The hyperfine ground state of a vacancy with 24 nuclei

A spin 1, S₁, has H = Σ A S₁·I (model values, MHz) with 6 × ¹⁴N (I = 1, A = 24), 6 × ¹¹B (I = 3/2, A = 20), 3 × ¹¹B (I = 3/2, A = 15), 3 × ¹⁴N (I = 1, A = 12) and 6 × ¹⁴N (I = 1, A = 4). Bound the lowest energy E₀.

Bounds are rounded outwards (lower ones down, upper ones up), term by term in the sums for δ. Errors come from the printed bounds.

E₀ is at least the sum of the minima of H's parts, and for spins a ≤ b a dot product lies between −a(b+1) and ab. Nucleus by nucleus, E₀ ≥ −6×24×1×(1 + 1) − 6×20×1×(3/2 + 1) − 3×15×1×(3/2 + 1) − 3×12×1×(1 + 1) − 6×4×1×(1 + 1) = −820.5.

Call the groups' total spins S₂ to S₆. A star of bonds has no sign problem, so by Perron–Frobenius the ground state has each at its largest size, K = 6×1 = 6 for S₂, 6×3/2 = 9 for S₃, 3×3/2 = 9/2 for S₄, 3×1 = 3 for S₅ and 6×1 = 6 for S₆. Lieb–Mattis gives its total spin, S = |6 + 9 + 9/2 + 3 + 6 − 1| = 55/2. The collinear state gives E₀ ≤ −1×(24×6 + 20×9 + 15×9/2 + 12×3 + 4×6) = −451.5, and group by group E₀ ≥ −24×1×(6 + 1) − 20×1×(9 + 1) − 15×1×(9/2 + 1) − 12×1×(3 + 1) − 4×1×(6 + 1) = −526.5.

Slice the couplings into nested layers, each with one coupling to a sum of spins S(…):
  4 S₁·S₂ ≥ −4×1×(6 + 1) = −28
  5 S₁·S(2,3) ≥ −5×1×(15 + 1) = −80
  3 S₁·S(2,3,4) ≥ −3×1×(39/2 + 1) = −61.5
  8 S₁·S(2,3,4,5) ≥ −8×1×(45/2 + 1) = −188
  4 S₁·S(2…6) ≥ −4×1×(57/2 + 1) = −118
So E₀ ≥ −475.5.

Split S₁ into 2 spins 1/2, and minimize each alone. For spin 1/2 and A > 0 the ground state has every group up and the central spin down, mixed with single flip-flops. Its energy is −ΣAK/2 − δ, where the secular equation reads δ = Σ A²K/(2ΣAK + 2δ − A). Here 2ΣAK = 903 and A²K = 24²×6 = 3456, 20²×9 = 3600, 15²×9/2 = 1012.5, 12²×3 = 432, 4²×6 = 96. The right side falls with δ, so upper and lower bounds alternate, starting from half the largest A:
  δ ≤ 12 gives δ ≥ 3456/903 + 3600/907 + 1012.5/912 + 432/915 + 96/923 ≥ 3.827 + 3.969 + 1.11 + 0.472 + 0.104 = 9.482
  δ ≥ 9.482 gives δ ≤ 3456/897.964 + 3600/901.964 + 1012.5/906.964 + 432/909.964 + 96/917.964 ≤ 3.849 + 3.992 + 1.117 + 0.475 + 0.105 = 9.538
So E₀ ≥ −2×(903/4 + 9.538) = −470.576.

From above, couple spins of sizes a and b to c (a ⊗ b → c), step by step. In a coupled state Sᵢ acts as gᵢS(X) (projection theorem), with g = 1 at first. Joining X to Y adds the energy G times the product S(X)·S(Y), where G = Σ A gᵢgⱼ over the bonds between them:
  Align S(2,3,4,5) to 45/2: g = 2/15 for spin 3, 1/5 for spin 9/2, 4/15 for spin 6 and 2/5 for spin 9.
  S₁ with S(2,3,4,5), 1 ⊗ 45/2 → 43/2: product (483.75 − 2 − 528.75)/2 = −23.5, G = 24×(4/15) + 20×(2/5) + 15×(1/5) + 12×(2/15) = 19, energy −446.5; g scales by (2 − 23.5)/483.75 = −2/45 and 47/45.
  S(1…5) with S₆, 43/2 ⊗ 6 → 55/2: product (783.75 − 483.75 − 42)/2 = 129, G = 4×(−2/45) = −8/45, energy −344/15.
So E₀ ≤ −446.5 − 344/15 = −14083/30, with S = 55/2.

Diagonalizing 21 states certifies −470.540 ≤ E₀ ≤ −470.539 MHz. Measured from the upper end, and relative to the 19.039 that it gains below the collinear state, the errors are 1838% for nuclei, 294% for groups, 26% for layers, 0.19% for δ and 5.8% for the coupled state. At total Sᶻ = 55/2, ⟨Sᶻ⟩ ≈ −0.958 for S₁, 5.983 for S₂, 8.982 for S₃, 4.495 for S₄, 2.998 for S₅ and 6.000 for S₆.